Weighted clusters for the spin-1/2 Heisenberg model on the Shastry–Sutherland lattice with centred squares, J = (1, 0.6, 0.3)

Spins 1/2 sit on the infinite Shastry–Sutherland lattice with centred squares. Its 2D cell has six sites (A1 to A4, B1, B2), and A2(0,−1) is A2 shifted by (0,−1) cells. Each cell's 18 bonds form three symmetry classes:
class 1, J₁ = 1: A1–A2, A1–A2(0,−1), A1–A3, A1–A3(−1,0), A2–A4, A2–A4(−1,0), A3–A4, A3–A4(0,−1) (making a connected net)
class 2, J₂ = 0.6: A1–A4(−1,0), A2–A3(0,1) (making dimers)
class 3, J₃ = 0.3: A1–B1, A1–B2, A2–B1(0,1), A2–B2, A3–B1(1,0), A3–B2, A4–B1(1,1), A4–B2 (spokes, making a connected net)
H = Σ J Sᵢ·Sⱼ counts each bond once, with ħ = 1. Bound the ground-state energy per site, e.

Bounds are rounded outwards (lower ones down, upper ones up). Unless stated otherwise, gaps and percentages come from the printed numbers.

Let c₁, c₂, c₃ be the means of ⟨S·S⟩ over each class. Then e = (4/3)c₁ + 0.2 c₂ + 0.4 c₃. Adding angular momenta shows 4c₁ ≥ −3/2 on a four-arm star (A1, A2, A3, A2(0,−1), A3(−1,0)), 2c₁ + c₂ ≥ −3/4 on a triangle (A1, A2, A4(−1,0)) and 4c₁ + 4c₃ ≥ −2 on a square pyramid (B1, A1, A4(−1,−1), A2(0,−1), A3(−1,0)). Multiplying by 2/15, 0.2 and 0.1 and summing gives e ≥ −0.5500.

Any state bounds e from above. These repeat a unit along the given cell vectors, perhaps with commuting or disjoint gates on top, so that interval arithmetic can evaluate them on the infinite lattice.
optimized unit | repeated by | e ≤
twelve unentangled spins | (1,1) (1,−1) | −0.2886
six spins with 18 commuting gates exp(−iθSᶻSᶻ), one a bond, in local axes | (1,0) (0,1) | −0.3887
one 16-site and two 1-site clusters | (1,1) (1,−2) | −0.3731
one 12-site cluster joined by two 4-site gates | (1,1) (1,−1) | −0.4056

For Anderson's cluster bound, spread one cell's total couplings, 8 for c₁, 1.2 for c₂ and 2.4 for c₃, over the matching terms in a cluster, to make an operator W. Averaged over its symmetry copies, ⟨W⟩ = 6e in the ground state, so e ≥ λ/6 for its lowest eigenvalue λ. The weights can be tuned, and other terms added with weights that cancel over equivalent places, since neither changes that average. These are six of 48 clusters tried with tuned weights, each the best trade-off of bound and simplicity in its size range, except V, picked as a weaker contrast:
I, a triangle with three of its nine neighbours: A1, A2, B2, A4, A4(−1,0), B1(0,1)
II, A1 with its seven neighbours: A1, A4(−1,0), A2, A3(−1,0), B1, B2, A3, A2(0,−1)
III, A1 with its seven neighbours and three further sites: A1, A4(−1,0), A3, A2(0,−1), A4(0,−1), B1, B2, A2, A3(−1,0), A2(−1,0), A3(−1,1)
IV, A1 with its seven neighbours and five further sites: A1, A4(−1,0), A3, A2(0,−1), A4(0,−1), B1, B2, A2, A3(−1,0), A4, A4(−1,−1), A1(1,0), A1(0,−1)
V, B1 with its four neighbours and eight further sites: B1, A1, A2(0,−1), A3(−1,0), A4(−1,−1), A3, A1(0,−1), A4(−1,0), A2(−1,−1), B2, B2(−1,0), B2(0,−1), B2(−1,−1)
VI, a class-2 bond with its ten neighbours and four further sites: A1, A4(−1,0), A2, A3(−1,0), B1, B2, B1(0,1), B2(−1,0), A3, A2(−1,0), A2(0,−1), A3(−1,1), A4, A1(−1,0), A1(0,1), A4(−1,−1)

The table has certified lower bounds on e, with the number of free weights in brackets. The gap is from a row's best bound to the best trial state's energy, relative to that energy's magnitude, 0.4056.
cluster | sites | bonds by class | equal weights | tuned weights | added pair terms | added four-site terms | gap | seconds
I | 6 | 3+1+5 | −0.5984 | −0.5165 (6) | −0.5164 (7) | −0.5155 (13) | 27% | <0.1
II | 8 | 6+2+6 | −0.5865 | −0.4620 (5) | −0.4620 (6) | −0.4609 (9) | 14% | 0.1
III | 11 | 10+3+6 | −0.5436 | −0.4591 (8) | −0.4546 (14) | −0.4530 (76) | 12% | 4
IV | 13 | 14+4+8 | −0.4890 | −0.4494 (11) | −0.4425 (25) | not run | 9.1% | 3
V | 13 | 8+4+12 | −0.5483 | −0.4983 (3) | −0.4873 (6) | not run | 20% | 2
VI | 16 | 16+3+16 | −0.5145 | −0.4469 (7) | −0.4384 (17) | not run | 8.1% | 26
On VI, tuned weights close 62% of the gap from −0.5145 and added pair terms 7.8%. The 11 sites of III beat the 13 of V by 0.0343.

Number the sites of IV from 1 to 13. Each row's terms share its weight evenly.
for | terms | equal weight | mean in a ground state of that W | tuned weight
c₁ | 1–3, 1–4 | 8/7 | −0.235 | 2.71
c₁ | 1–8, 1–9 | 8/7 | −0.327 | 1.84
c₁ | 2–8, 2–9 | 8/7 | −0.465 | 0.33
c₁ | 3–5, 4–5 | 8/7 | −0.363 | 0.96
c₁ | 3–10, 4–11 | 8/7 | −0.187 | 0.93
c₁ | 3–12, 4–13 | 8/7 | −0.497 | 0.99
c₁ | 8–10, 9–11 | 8/7 | −0.350 | 0.24
c₂ | 1–2 | 0.3 | 0.208 | 0.24
c₂ | 3–4 | 0.3 | 0.124 | 0.47
c₂ | 10–12, 11–13 | 0.6 | 0.074 | 0.49
c₃ | 1–6, 1–7 | 0.6 | −0.291 | 1.17
c₃ | 3–7, 4–6 | 0.6 | 0.114 | 0.66
c₃ | 6–9, 7–8 | 0.6 | 0.200 | 0.48
c₃ | 6–11, 7–10 | 0.6 | −0.532 | 0.09
Equal weights let c₁ be −0.497 on 3–12 but −0.187 on the equivalent 3–10. Tuning gives these two terms the weights 0.50 and 0.47, and both means become −0.343 in a mixture of the tuned W's lowest states. For total Sᶻ = 1/2, 3/2, 5/2, 7/2, 9/2, W's lowest levels are −2.6965, −2.6964, −2.6957, −2.3452, −1.7450, and no other sector goes below the least of them. With these rounded weights, interval Cholesky factorization proves W ≥ −2.6966, so e ≥ −0.4495. The table's −0.4494 comes from a separate certificate, with the weights tuned to seven decimals.

That optimum still tells apart operators that the lattice makes equivalent. Added terms equalize the sets (a), (b) and (c) in turn, each the best of up to four tried, using eight of the 14 further free weights.
set | added terms | mean just before its turn | weight
(a) | S·S on 1–12, 1–13 | 0.145 | −1.016
(a) | S·S on 2–10, 2–11 | 0.205 | 0.027
(a) | S·S on 3–9, 4–8 | 0.186 | 0.709
(a) | S·S on 5–10, 5–11 | 0.225 | 0.28
(b) | S·S on 2–3, 2–4 | −0.149 | 0.143
(b) | S·S on 3–11, 4–10 | −0.130 | 0.256
(b) | S·S on 3–13, 4–12 | −0.162 | −0.002
(b) | S·S on 8–12, 9–13 | −0.232 | −0.397
(c) | S·S on 2–6, 2–7 | 0.035 | −0.02
(c) | S·S on 3–6, 4–7 | 0.084 | 0.112
(c) | S·S on 6–13, 7–12 | 0.009 | −0.092
The 14 earlier weights are now 3.085, 2.334, 0.196, 0.822, 0.791, 0.675, 0.097, 0.219, 0.626, 0.355, 1.325, 0.646, 0.366, 0.063. With this rounding, W ≥ −2.6609, so e ≥ −0.4435, a gain of 0.006. With unrounded weights, the three steps bring 41%, 48% and 11% of the gain. The table's −0.4425 comes from a separate certificate, with all 25 free weights tuned to seven decimals.

The best lower bound is the table's entry for VI with added pair terms, whose certificate isn't printed. So −0.4384 ≤ e ≤ −0.4056, which is 0.1170 to 0.1498 below the unentangled state's −0.2886. Diagonalizing 18 sites with periods (1,1) (1,−2) gives an uncertified −0.4383.
uncertified mean | optimum of cluster VI | best trial state | difference × coefficient in e
c₁ | −0.3427 | −0.3244 | 0.0244
c₂ | 0.1827 | 0.1862 | 0.0007
c₃ | −0.0448 | −0.0259 | 0.0076
The last column adds up to 0.0327, which differs from cluster VI's gap of 0.0328 owing to rounding.

Retuning cluster IV, without added terms, at other values of J₂ gives these bounds, beside its uncertified means:
J₂ | e ≥ | c₁ | c₂ | c₃
0 | −0.4877 | −0.35 | 0.21 | −0.05
0.2 | −0.4740 | −0.35 | 0.20 | −0.05
0.4 | −0.4610 | −0.35 | 0.19 | −0.05
0.8 | −0.4401 | −0.33 | 0.12 | −0.07
1 | −0.4349 | −0.31 | 0.04 | −0.09
1.4 | −0.4399 | −0.22 | −0.18 | −0.15
Used as a trial state at another J₂, the original ground state has energy e + ((1/3)c₂)(J₂ − 0.6), which can't be below that row's bound. Since e ≤ −0.4056, J₂ = 1.4 gives c₂ ≥ (−0.4399 + 0.4056)/(4/15) ≥ −0.129.